Moment bounds for a linear trimer of e_g ions with four electrons

The cluster has six orbitals and four electrons, with model parameters in eV:
- ions A and C: orbitals z² and x²−y² at ε = 0, with z² raised by 1; U = 2.5, J = 0.5
- ion B: orbitals z² and x²−y² at ε = −2, with z² raised by 1; U = 2.5, J = 0.5
Each atom has Σ εᵢnᵢ + U Σ nᵢ↑nᵢ↓, plus Kanamori's (U − 5J/2)nᵢnⱼ − 2J Sᵢ·Sⱼ + J(c†ᵢ↑c†ᵢ↓cⱼ↓cⱼ↑ + h.c.) for each pair of its orbitals. The hopping −t Σσ (c†ᵢσ cⱼσ + h.c.) has t = 1 for A(z²)–B(z²) and B(z²)–C(z²); t = 0.5 for A(x²−y²)–B(x²−y²) and B(x²−y²)–C(x²−y²).

E(S) is this finite model's lowest energy with total spin S, measured from −2 eV, the rounded minimum without hopping. Do high-degree operators on single atoms or bilinears between atoms give the better lower bound?

Bounds are rounded outwards (lower ones down, upper ones up, after a tiny safety margin that can shift even round values). Gaps and percentages come from the printed numbers, and those marked ≤ are rounded up.

Writing n(s) for n electrons with spin s, the interacting atoms have these lowest energies at and near their fillings:
- A and C: 0(0) at 0; 1(1/2) at 0; 2(0) at 2.382; 2(1) at 2
- B: 1(1/2) at −2; 2(0) at −1.618; 2(1) at −2; 3(1/2) at 0

Without hopping, a lowest state has 1(1/2) on A, 2(1) on B and 1(1/2) on C, at −2. With it, numerical eigenvectors give E(0) ≤ −1.2948, E(1) ≤ −1.1952 and E(2) ≤ −0.7320. For certified lower bounds we minimize ⟨H⟩ over symmetric moments that make ⟨X†Y⟩ positive semidefinite for X and Y in one list for the whole cluster, in a state annihilated by Σnᵢ − 4, by the total Sᶻ − S and S⁺, and by operators that lead to an impossible sector. The list always has 1, c, c† and the bilinears within each atom.

One route adds the bilinears between atoms, which gives the D, Q and G conditions. The other makes each interacting atom's density matrix positive, and adds the spin-½ parts of its cubic operators c†cc and quintic ones c†c†ccc, with adjoints, in which just one orbital, a hopping one, appears an odd number of times. For example, with A's orbitals numbered in order, the commutator of c₁↑ with that atom's energy is c₁↑ + 2.5n₁↓c₁↑ + n₂↑c₁↑ + 1.5n₂↓c₁↑ − 0.5S⁻₂c₁↓ + 0.5c†₁↓c₂↓c₂↑. Spin dressing adds Sᶻc↑ + S⁻c↓, with an ion's spin and another atom's hopping electron.

constraints | moments for each S | seconds | E(0) ≥ | E(1) ≥ | E(2) ≥ | gap/|E(0)|
atomic density matrices | 57, 114, 114 | 0.3 | −3.243 | −2.413 | −0.7321 | 150%
those + cubic | 133, 266, 266 | 0.4 | −1.655 | −1.427 | −0.7321 | 28%
those + cubic + quintic | 305, 610, 610 | 1.6 | −1.613 | −1.397 | −0.7321 | 25%
DQG | 117, 274, 274 | 0.5 | −1.3664 | −1.1990 | −0.7321 | 5.5%
DQG + atomic density matrices | 123, 284, 284 | 0.5 | −1.3664 | −1.1990 | −0.7321 | 5.5%
both routes | 347, 732, 732 | 3.2 | −1.3481 | −1.1988 | −0.7321 | 4.1%
both + spin dressing | 437, 930, 930 | 7.0 | −1.3447 | −1.1986 | −0.7321 | 3.9%

For the singlet, which hopping takes down to −1.29 eV, the atomic route leaves 4.4 times the gap that DQG does. The trial states put the triplet 99.6 meV above the singlet, and the table proves at least 96.2 meV. These are some uncertified optimal moments for S = 0, each rounded on its own, where a hop is Σσ (c†c + h.c.).

mean of | first row | with cubic | DQG | last row | trial state, symmetrized
electrons in A(z²) | 0.500 | 0.292 | 0.440 | 0.451 | 0.470
electrons in A(x²−y²) | 0.500 | 0.741 | 0.535 | 0.517 | 0.479
electrons in B(z²) | 1.000 | 0.861 | 1.022 | 1.026 | 1.054
electrons in B(x²−y²) | 1.000 | 1.071 | 1.028 | 1.038 | 1.047
spin squared on A | 0.750 | 0.772 | 0.730 | 0.715 | 0.693
spin squared on B | 2.000 | 1.337 | 1.192 | 1.165 | 1.115
hop A(z²)–B(z²) | 1.414 | 0.951 | 1.201 | 1.221 | 1.282
hop A(x²−y²)–B(x²−y²) | 1.414 | 1.164 | 1.142 | 1.143 | 1.170
spin product of A and B | −1.000 | −0.668 | −0.596 | −0.582 | −0.558

Scaling every hopping changes the comparison as follows.

S | factor | E(S) ≤ | with cubic | gap | DQG | gap
0 | 0.25 | −0.0837 | −0.1126 | 35% | −0.0858 | 2.5%
0 | 0.5 | −0.3297 | −0.455 | 38% | −0.3390 | 2.8%
0 | 2 | −5.2444 | −5.418 | 3.3% | −5.2702 | 0.49%
0 | 4 | −13.5273 | −13.650 | 0.91% | −13.5383 | 0.081%
1 | 0.25 | −0.07717 | −0.1007 | 30% | −0.07733 | 0.21%
1 | 0.5 | −0.31181 | −0.4036 | 29% | −0.31276 | 0.30%
1 | 2 | −4.0548 | −4.262 | 5.1% | −4.0618 | 0.17%
1 | 4 | −10.9262 | −10.9985 | 0.66% | −10.9280 | 0.016%
2 | 0.25 | −0.060660 | −0.060661 | ≤0.01% | −0.060661 | ≤0.01%
2 | 0.5 | −0.22474 | −0.22478 | ≤0.02% | −0.22475 | ≤0.01%
2 | 2 | −1.99999 | −2.00002 | ≤0.01% | −2.00001 | ≤0.01%
2 | 4 | −5.43251 | −5.4523 | 0.36% | −5.43252 | ≤0.01%